An angle-dependent inverse-square term in three dimensions

(a) In polar coordinates in three dimensions, let K = −∇² − 2/r + V(θ)/r² with V = 2 + 2 cos²θ − (1/2) cos³θ (ħ²/2m = 1). Decide whether K is bounded below, and if so enclose its lowest energy E₀.
(b) As in (a), with V = 2 + 4 cos²θ − (1/2) cos³θ.
(c) As in (a), with V = 2 + 9 cos²θ − (1/2) cos³θ.

Bounds are rounded outwards (lower ones down, upper ones up). Gaps and percentages come from the rounded numbers as printed.

(a) Let Λ be the lowest level of the angular operator H = L² + V. The radial problem has Λ/r², so by Hardy's inequality K is bounded below if Λ > −1/4, and not if Λ < −1/4. The ground state of H has no node, so work among functions of θ alone. The angular Laplacian is Δψ = ψ″ + ψ′ cot θ, with weight sin θ. With c = cos θ ∈ [−1, 1], V = −c³/2 + 2c² + 2.

For real W(θ), integrating ‖ψ′ + Wψ‖² by parts gives H = A†A + U, with A = d/dθ + W and U = V + div W − W², where div W = W′ + W cot θ. As A†A ≥ 0, Λ ≥ inf U, and a number lies under U if the difference can be written with no negative term. With W = (kc² + bc + a) sin θ, U = k²c⁶ + 2bkc⁵ + (2ak + b² − k²)c⁴ + (2ab − 2bk + 4k − 1/2)c³ + (a² − 2ak − b² + 3b + 2)c² + (−2ab + 2a − 2k)c − a² − b + 2, and inf U is largest near a = 0.0743, b = −0.603 and k = 0.117. For W = (c²/8 − 3c/5 + 3/40) sin θ,
  div W = c³/2 − 9c²/5 − c/10 + 3/5 and W² = −c⁶/64 + 3c⁵/20 − 581c⁴/1600 − 3c³/50 + 597c²/1600 − 9c/100 + 9/1600
  U = c⁶/64 − 3c⁵/20 + 581c⁴/1600 + 3c³/50 − 277c²/1600 − c/100 + 4151/1600
  U − 257/100 = (c − 1/2)²[(c + 1/2)²[(1 − c)(43/320 − c/64) + 1563/7040] + (4/275)(c − 1/64)²] + (43/20480 − 13c/25600) ≥ 0
so Λ ≥ 257/100 = 2.57.

Take ψ = 1 + c/10 − 3c²/10, so that ψ′ = (3c/5 − 1/10) sin θ. Averaging over the normalized measure, ⟨cⁿ⁺²⟩/⟨cⁿ⟩ = (n + 1)/(n + 3) and odd moments vanish, so ⟨c²⟩ = 1/3, ⟨c⁴⟩ = 1/5 and ⟨c⁶⟩ = 1/7. Then
  norm = ⟨9c⁴/100 − 3c³/50 − 59c²/100 + c/5 + 1⟩ = 9/500 − 59/300 + 1 = 308/375
  kinetic = ⟨−9c⁴/25 + 3c³/25 + 7c²/20 − 3c/25 + 1/100⟩ = −9/125 + 7/60 + 1/100 = 41/750
  potential = ⟨−9c⁷/200 + 21c⁶/100 + 7c⁵/40 − 11c⁴/10 − 11c³/50 + 41c²/50 + 2c/5 + 2⟩ = 3/100 − 11/50 + 41/150 + 2 = 25/12
and Λ ≤ (41/750 + 25/12)/(308/375) = 3207/1232 < 2.60309.

So K is bounded below. Its Friedrichs extension has E₀ = −4/(1 + 2√(Λ + 1/4))², which increases with Λ: E₀ ≥ −4/(1 + 2√(141/50))² = −4/(1 + √282/5)² > −0.21056 and E₀ ≤ −4/(1 + 2√(3515/1232))² < −0.20867.

So −0.21056 ≤ E₀ ≤ −0.20867, a gap of 0.91% of the binding energy. Numerically (uncertified) E₀ ≈ −0.208716. On the same scale the lower bound misses it by 0.88%, and the upper by 0.022%.

(b) With c = cos θ ∈ [−1, 1], V = −c³/2 + 4c² + 2.

With W = (kc² + bc + a) sin θ, U = k²c⁶ + 2bkc⁵ + (2ak + b² − k²)c⁴ + (2ab − 2bk + 4k − 1/2)c³ + (a² − 2ak − b² + 3b + 4)c² + (−2ab + 2a − 2k)c − a² − b + 2, and inf U is largest near a = 0.0483, b = −1.10 and k = 0.0947. For W = (c²/10 − 11c/10 + 1/20) sin θ,
  div W = 2c³/5 − 33c²/10 − c/10 + 11/10 and W² = −c⁶/100 + 11c⁵/50 − 121c⁴/100 − 11c³/100 + 487c²/400 − 11c/100 + 1/400
  U = c⁶/100 − 11c⁵/50 + 121c⁴/100 + c³/100 − 207c²/400 + c/100 + 1239/400
  U − 1941/640 = (c − 1/2)²[(c + 1/2)²[(1 − c)(21/100 − c/100) + 1/200] + (c + 9/20)² + 29/13400] + (3721/107200)(c + 3/61)² ≥ 0
so Λ ≥ 1941/640 > 3.0328.

Take ψ = 1 + c/20 − c²/2, so that ψ′ = (c − 1/20) sin θ. Averaging over the normalized measure, ⟨cⁿ⁺²⟩/⟨cⁿ⟩ = (n + 1)/(n + 3) and odd moments vanish, so ⟨c²⟩ = 1/3, ⟨c⁴⟩ = 1/5 and ⟨c⁶⟩ = 1/7. Then
  norm = ⟨c⁴/4 − c³/20 − 399c²/400 + c/10 + 1⟩ = 1/20 − 133/400 + 1 = 287/400
  kinetic = ⟨−c⁴ + c³/10 + 399c²/400 − c/10 + 1/400⟩ = −1/5 + 133/400 + 1/400 = 27/200
  potential = ⟨−c⁷/8 + 41c⁶/40 + 239c⁵/800 − 177c⁴/50 − c³/5 + 401c²/200 + c/5 + 2⟩ = 41/280 − 177/250 + 401/600 + 2 = 22121/10500
and Λ ≤ (27/200 + 22121/10500)/(287/400) = 94154/30135 < 3.1245.

So K is bounded below. Its Friedrichs extension has E₀ = −4/(1 + 2√(Λ + 1/4))², which increases with Λ: E₀ ≥ −4/(1 + 2√(2101/640))² > −0.1872 and E₀ ≤ −4/(1 + 2√(406751/120540))² < −0.1831.

So −0.1872 ≤ E₀ ≤ −0.1831, a gap of 2.2% of the binding energy. Numerically (uncertified) E₀ ≈ −0.18320. On the same scale the lower bound misses it by 2.2%, and the upper by 0.055%.

(c) With c = cos θ ∈ [−1, 1], V = −c³/2 + 9c² + 2.

With W = ac sin θ, U = a²c⁴ − c³/2 + (−a² + 3a + 9)c² + 2 − a, and inf U is largest near a = −1.99. For W = −2c sin θ,
  div W = 2 − 6c² and W² = 4c² − 4c⁴
  U = 4c⁴ − c³/2 − c² + 4
  U − 39/10 = 4c⁴ − c³/2 − c² + 1/10 = 4(c² − c/16 − 3/20)² + (9/64)(c − 4/15)² + 7c²/160 ≥ 0
so Λ ≥ 39/10 = 3.9.

Take ψ = 1 − 7c²/9, so that ψ′ = (14c/9) sin θ. Averaging over the normalized measure, ⟨cⁿ⁺²⟩/⟨cⁿ⟩ = (n + 1)/(n + 3) and odd moments vanish, so ⟨c²⟩ = 1/3, ⟨c⁴⟩ = 1/5 and ⟨c⁶⟩ = 1/7. Then
  norm = ⟨49c⁴/81 − 14c²/9 + 1⟩ = 49/405 − 14/27 + 1 = 244/405
  kinetic = ⟨−196c⁴/81 + 196c²/81⟩ = −196/405 + 196/243 = 392/1215
  potential = ⟨−49c⁷/162 + 49c⁶/9 + 7c⁵/9 − 1036c⁴/81 − c³/2 + 53c²/9 + 2⟩ = 7/9 − 1036/405 + 53/27 + 2 = 884/405
and Λ ≤ (392/1215 + 884/405)/(244/405) = 761/183 < 4.15847.

So K is bounded below. Its Friedrichs extension has E₀ = −4/(1 + 2√(Λ + 1/4))², which increases with Λ: E₀ ≥ −4/(1 + 2√(83/20))² = −4/(1 + √415/5)² > −0.15535 and E₀ ≤ −4/(1 + 2√(3227/732))² < −0.14797.

So −0.15535 ≤ E₀ ≤ −0.14797, a gap of 5.0% of the binding energy. Numerically (uncertified) E₀ ≈ −0.148615. On the same scale the lower bound misses it by 4.5%, and the upper by 0.43%.